Bounds on the spin states of a linear bridge between two t₂g⁴ ions

The cluster has eight orbitals and 12 electrons, with model parameters in eV:
- ions A and B: orbitals xz, yz and xy at ε = −7.4, with xz raised by 0.5; U = 4, J = 0.8
- ligand L: orbitals x and y at ε = −6; U = 3, J = 0.6
Each atom has Σ εᵢnᵢ + U Σ nᵢ↑nᵢ↓, plus Kanamori's (U − 5J/2)nᵢnⱼ − 2J Sᵢ·Sⱼ + J(c†ᵢ↑c†ᵢ↓cⱼ↓cⱼ↑ + h.c.) for each pair of its orbitals. The hopping −t Σσ (c†ᵢσ cⱼσ + h.c.) has t = 0.5 for A(xz)–L(x), A(yz)–L(y), B(xz)–L(x) and B(yz)–L(y).

E(S) is this finite model's lowest energy with total spin S, measured from −43 eV, the rounded minimum without hopping. Which spin is lowest, and how much of the Hilbert space does a proof need?

Bounds are rounded outwards (lower ones down, upper ones up, after a tiny safety margin that can shift even round values). Unless stated otherwise, differences and percentages come from the printed numbers, and those marked ≤ are rounded up.

Write n(s) for an atom with n electrons and spin s. The atomic multiplets used below are
- A and B: 3(1/2) at −14.643, −14.5 and −12.9; 4(1) at −15.5; 4(0) at −13.9; 5(1/2) at −12.5 and −12; 6(0) at −7.4
- L: 2(1) at −10.8; 2(0) at −9.6; 3(1/2) at −12; 4(0) at −12

Sort the states of spin S into classes by the multiplet on each atom, merging classes that differ by a symmetry of the bond pattern. If a state's parts have lengths xₖ, then ⟨H⟩ ≥ Σ fₖxₖ² − 2Σ τₖₗxₖxₗ, where fₖ is class k's atomic energy and τₖₗ, for l < k, is the norm of the hopping between two classes. So this comparison matrix's lowest eigenvalue bounds E(S) from below. H also conserves the parity of the electron count in each of {A(xz), L(x), B(xz)}, {A(yz), L(y), B(yz)}, A(xy) and B(xy), so each parity sector can have its own matrix, and E(S) is at least the least of their bounds. Numerically a lowest state lies in (even, even, even, even) for S = 0, 1 and 2. There the matrix has 46 classes for S = 0, 31 classes for S = 1 and five classes for S = 2, of which the table lists the main ones.

class | A L B | f | τ to earlier rows, S = 0 | τ to earlier rows, S = 1 | τ to earlier rows, S = 2 | x² at the bound, S = 0 | true weight
1 | 4(1) 4(0) 4(1) | 0 | – | – | – | 0.910 | 0.911
2 | 4(1) 4(0) 4(0) | 1.6 | no such state | – | no such state | – | –
3 | 5(1/2) 3(1/2) 4(1) | 3 | 0.707 to 1 | 0.707 to 1, 0.500 to 2 | 0.707 to 1 | 0.049 | 0.049
4 | 5(1/2) 3(1/2) 4(1) | 3.5 | 0.707 to 1 | 0.707 to 1, 0.500 to 2 | 0.707 to 1 | 0.037 | 0.037
5 | 5(1/2) 4(0) 3(1/2) | 4 | 0.433 to 3 | 0.433 to 3 | no such state | 0.0006 | 0.0005
6 | 5(1/2) 4(0) 3(1/2) | 4.357 | 0.536 to 4 | 0.536 to 4 | no such state | 0.0005 | 0.0005
7 | 5(1/2) 3(1/2) 4(0) | 4.6 | 0.250 to 5 | 0.500 to 2, 0.250 to 5 | no such state | 0.00005 | 0.00002
8 | 5(1/2) 3(1/2) 4(0) | 5.1 | 0.309 to 6 | 0.500 to 2, 0.309 to 6 | no such state | 0.00003 | 0.00001
9 | 5(1/2) 4(0) 3(1/2) | 5.6 | 0.433 to 3, 0.250 to 7 | 0.433 to 3, 0.250 to 7 | no such state | 0.0003 | 0.0003
10 | 5(1/2) 2(1) 5(1/2) | 7.7 | 0.250 to 3, 0.250 to 4, 0.433 to 7, 0.433 to 8 | 0.500 to 3, 0.500 to 4, 0.433 to 7, 0.433 to 8 | 0.500 to 3, 0.500 to 4 | 0.0002 | 0.0002
11 | 5(1/2) 2(0) 5(1/2) | 8.4 | 0.612 to 3, 0.354 to 7 | 0.612 to 3, 0.354 to 7 | no such state | 0.0003 | 0.0003
12 | 5(1/2) 2(0) 5(1/2) | 8.9 | 0.433 to 3, 0.433 to 4, 0.250 to 7, 0.250 to 8 | 0.433 to 3, 0.433 to 4, 0.250 to 7, 0.250 to 8 | no such state | 0.0004 | 0.0004
13 | 6(0) 2(1) 4(1) | 9.3 | 0.500 to 3, 0.500 to 4 | 0.500 to 3, 0.500 to 4 | 0.500 to 3, 0.500 to 4 | 0.0005 | 0.0005
14 | 6(0) 2(0) 4(1) | 10.5 | no such state | 0.500 to 3, 0.500 to 4 | no such state | – | –
the rest | … | … | … | … | … | 0.0008 | 0.0006

With their entries unrounded, the whole matrices' lowest eigenvalues are at least −0.30657, −0.34343 and −0.29319. Next, keep all states below a cut in f. Alone they give an upper bound. Keeping their coupling to the rest, whose own block is replaced by floors from its comparison matrix, gives a lower bound. For S = 0 the cuts keep 8, 14, 172, 255 and 323 of 336 states. The last row is a verified diagonalization, and the others took 1.4 s in all.

method | E(0) | E(1) | E(2)
classes by charge alone | ≥ −0.3514 | ≥ −0.3676 | ≥ −0.3453
classes by multiplet | ≥ −0.3443 | ≥ −0.4870 | ≥ −0.3280
classes by multiplet and parity | ≥ −0.3066 | ≥ −0.3435 | ≥ −0.2932
cut at 1 eV | [−0.307, 0.001] | [−0.344, 0.001] | [−0.294, 0.001]
cut at 3 eV | [−0.307, 0.001] | [−0.344, 0.001] | [−0.294, 0.001]
cut at 6 eV | [−0.3064, −0.2897] | [−0.3085, −0.2879] | [−0.2932, −0.2843]
cut at 10 eV | [−0.3061, −0.3045] | [−0.3018, −0.3007] | [−0.2932, −0.2931]
cut at 16 eV | [−0.3061, −0.3058] | [−0.3018, −0.3016] | [−0.2932, −0.2931]
all states | [−0.30609, −0.30608] | [−0.30177, −0.30176] | [−0.29319, −0.29318]

For S = 0 the multiplet bound in the sector shown misses the last row's upper end by 0.00049 eV, or 0.16% of |E(0)|, which measures the gain from hopping. Making the true state's couplings between classes all negative accounts for 100% of the unrounded slack; that part is interference around loops of classes. Finer classes needn't help: for S = 1, splitting the charge classes by multiplet lowers the bound. The ground state is a singlet, and the triplet is 4.31 to 4.33 meV higher. Given its upper bound, the rows down to the cut at 10 eV already exclude the other spins shown. Comparing the bounds by multiplet and parity with each other would wrongly favour S = 1. Successive intervals from S = 0 are in the ratio 1 : 1.99, where a Heisenberg coupling gives 1 : 2 and pure double exchange gives equal ones.

With every hopping scaled, the bound by multiplet and parity and a numerical eigenvector give these brackets.

factor | E(0) | E(1) | E(2) | width/|E(0)|
0.25 | [−0.01934, −0.01933] | [−0.01949, −0.01931] | [−0.01928, −0.01927] | ≤0.06%
0.5 | [−0.07717, −0.07715] | [−0.0796, −0.0768] | [−0.07627, −0.07626] | ≤0.03%
1.5 | [−0.6856, −0.6802] | [−0.846, −0.660] | [−0.62348, −0.62347] | 0.79%
2 | [−1.220, −1.191] | [−1.597, −1.137] | [−1.03853, −1.03852] | 2.4%